Handy–Bessis bounds for a superconducting island with Josephson energy −25 cos φ − 3 cos 2φ − 3 cos 3φ

A superconducting island has H = 4n² + V in units of its charging energy e²/2C, with V = −25 cos φ − 3 cos 2φ − 3 cos 3φ. The phase φ has period 2π, and n = −i d/dφ counts Cooper pairs, with no cut-off. V has a local minimum of −31.0 at φ = 0; a local maximum of 25.0 at φ = π. Bound the lowest level, E₀.

Bounds, including derived ones, are rounded outwards (lower ones down, upper ones up). Widths come from the printed numbers.

The lowest state has no node, so cₜ = ∫ψ cos tφ dφ are the moments of a positive measure. For a test function h, (H − E)h = R with
  R = −4h″ + (−25 cos φ − 3 cos 2φ − 3 cos 3φ − E)h.
At E = E₀, ∫Rψ dφ = 0. Taking h = cos tφ gives
  −1.5cₜ₊₃ − 1.5cₜ₊₂ − 12.5cₜ₊₁ + [4t² − E]cₜ − 12.5cₜ₋₁ − 1.5cₜ₋₂ − 1.5cₜ₋₃ = 0
With c₀ = 1, in terms of E, c₁ and c₂,
  c₃ = (−E − 25c₁ − 3c₂)/3
  c₄ = (−25 + E + 30c₁ − 2Ec₁ − 25c₂)/3
  c₅ = (66 + 22E + 451c₁ + 6Ec₁ + 246c₂ − 6Ec₂)/9
  c₆ = (550 − 119E + 2E² − 3010c₁ + 94Ec₁ + 88c₂ + 12Ec₂)/9
  c₇ = (−12900 + 416E − 12E² + 11123c₁ − 1380Ec₁ + 12E²c₁ − 15816c₂ + 264Ec₂)/27

Their Toeplitz matrix must be positive. Where that fails, some h has R > 0, which the integral above forbids at E₀. At E = −23,
  h = 3.9 + cos φ + cos 2φ + cos 3φ
  h″ = −cos φ − 4 cos 2φ − 9 cos 3φ
  R = 74.2 − 87.5 cos φ + 0.8 cos 2φ + 33.3 cos 3φ − 15.5 cos 4φ − 3 cos 5φ − 1.5 cos 6φ
R is positive, with minimum 0.80 at φ = 0. As h > 0 too, the local energy E + R/h exceeds E, and E₀ > −23 (Barta).
At E = −21.2,
  h = 32.5 + 35 cos φ + 23 cos 2φ + 7 cos 3φ + 2 cos 4φ + cos 5φ
  h″ = −35 cos φ − 92 cos 2φ − 63 cos 3φ − 32 cos 4φ − 25 cos 5φ
  R = 206.5 − 318.5 cos φ + 176.1 cos 2φ − 63.6 cos 3φ − 16.6 cos 4φ + 51.2 cos 5φ − 26 cos 6φ − 4.5 cos 7φ − 1.5 cos 8φ
R is positive, with minimum 1.9 at φ ≈ ±0.770. Also h > 0, so E₀ > −21.2.
At E = −18,
  h = 0.6 − 5 cos φ − cos 3φ
  h″ = 5 cos φ + 9 cos 3φ
  R = 74.8 − 116 cos φ + 80.7 cos 2φ − 48.3 cos 3φ + 20 cos 4φ + 1.5 cos 5φ + 1.5 cos 6φ
R is positive, with minimum 1.6 at φ ≈ ±0.575. Here h changes sign at φ ≈ ±1.30. Kept only where h < 0, so that hR < 0, the test function is a trial state of energy below E, so E₀ < −18.
At E = −20.7,
  h = −10.9 − 46 cos φ − 7 cos 2φ − 10 cos 3φ − cos 5φ
  h″ = 46 cos φ + 28 cos 2φ + 90 cos 3φ + 25 cos 5φ
  R = 374.87 − 681.7 cos φ + 546.3 cos 2φ − 376.3 cos 3φ + 217 cos 4φ − 95.2 cos 5φ + 27.5 cos 6φ + 1.5 cos 7φ + 1.5 cos 8φ
R is positive, with minimum 0.99 at φ ≈ ±0.444. Here h changes sign at φ ≈ ±1.78, so E₀ < −20.7.
The table has the best bounds found as more moments are used, each with an exactly checked h. Diagonalization guides the search for E. The interval's width is relative to the first excitation energy, E₁ − E₀ ≈ 17.3.

moments up to | largest parity block | E₀ | width | seconds
harmonic 4 | 3 | [−29.2, 3.1] | 1.9 | 0.04
harmonic 6 | 4 | [−22.7, −18.8] | 0.23 | 0.04
harmonic 8 | 5 | [−21.11, −20.77] | 0.020 | 0.04
harmonic 10 | 6 | [−20.947, −20.927] | 0.0012 | 0.05
harmonic 12 | 7 | [−20.93736, −20.93664] | 4.2×10⁻⁵ | 0.06
harmonic 14 | 8 | [−20.937008, −20.936987] | 1.2×10⁻⁶ | 0.07
harmonic 16 | 9 | [−20.9369973, −20.9369968] | 2.9×10⁻⁸ | 0.09

Let E* be the lowest level for V = −25 cos φ − 3 cos 2φ − 1.5 cos 3φ. With test functions h,
  R = −4h″ + (−25 cos φ − 3 cos 2φ − 1.5 cos 3φ − E)h
  −0.75cₜ₊₃ − 1.5cₜ₊₂ − 12.5cₜ₊₁ + [4t² − E]cₜ − 12.5cₜ₋₁ − 1.5cₜ₋₂ − 0.75cₜ₋₃ = 0
  c₃ = (−2E − 50c₁ − 6c₂)/3
  c₄ = (−50 + 4E + 110c₁ − 4Ec₁ − 41c₂)/3
  c₅ = (282 + 76E + 1681c₁ + 24Ec₁ + 738c₂ − 12Ec₂)/9
At E = −20.53,
  h = 43.6 + 58 cos φ + 30 cos 2φ + 10 cos 3φ + 2 cos 4φ + cos 5φ
  h″ = −58 cos φ − 120 cos 2φ − 90 cos 3φ − 32 cos 4φ − 25 cos 5φ
  R = 117.608 − 168.26 cos φ + 67.85 cos 2φ + 11.4 cos 3φ − 56.94 cos 4φ + 58.03 cos 5φ − 23 cos 6φ − 3 cos 7φ − 0.75 cos 8φ
R is positive, with minimum 2.9 at φ = 0. Also h > 0, so E* > −20.53.
At E = −20.28,
  h = −28.6 − 57 cos φ − 21 cos 2φ − 10 cos 3φ − cos 4φ − cos 5φ
  h″ = 57 cos φ + 84 cos 2φ + 90 cos 3φ + 16 cos 4φ + 25 cos 5φ
  R = 171.492 − 289.46 cos φ + 206.42 cos 2φ − 157.9 cos 3φ + 127.47 cos 4φ − 77.03 cos 5φ + 21.5 cos 6φ + 2.25 cos 7φ + 0.75 cos 8φ
R is positive, with minimum 0.98 at φ ≈ ±0.365. Here h changes sign at φ ≈ ±1.98, so E* < −20.28.
Moments up to harmonic 16 put E* in [−20.3957306, −20.3957304], and E* − E₀ in [0.5412662, 0.5412669].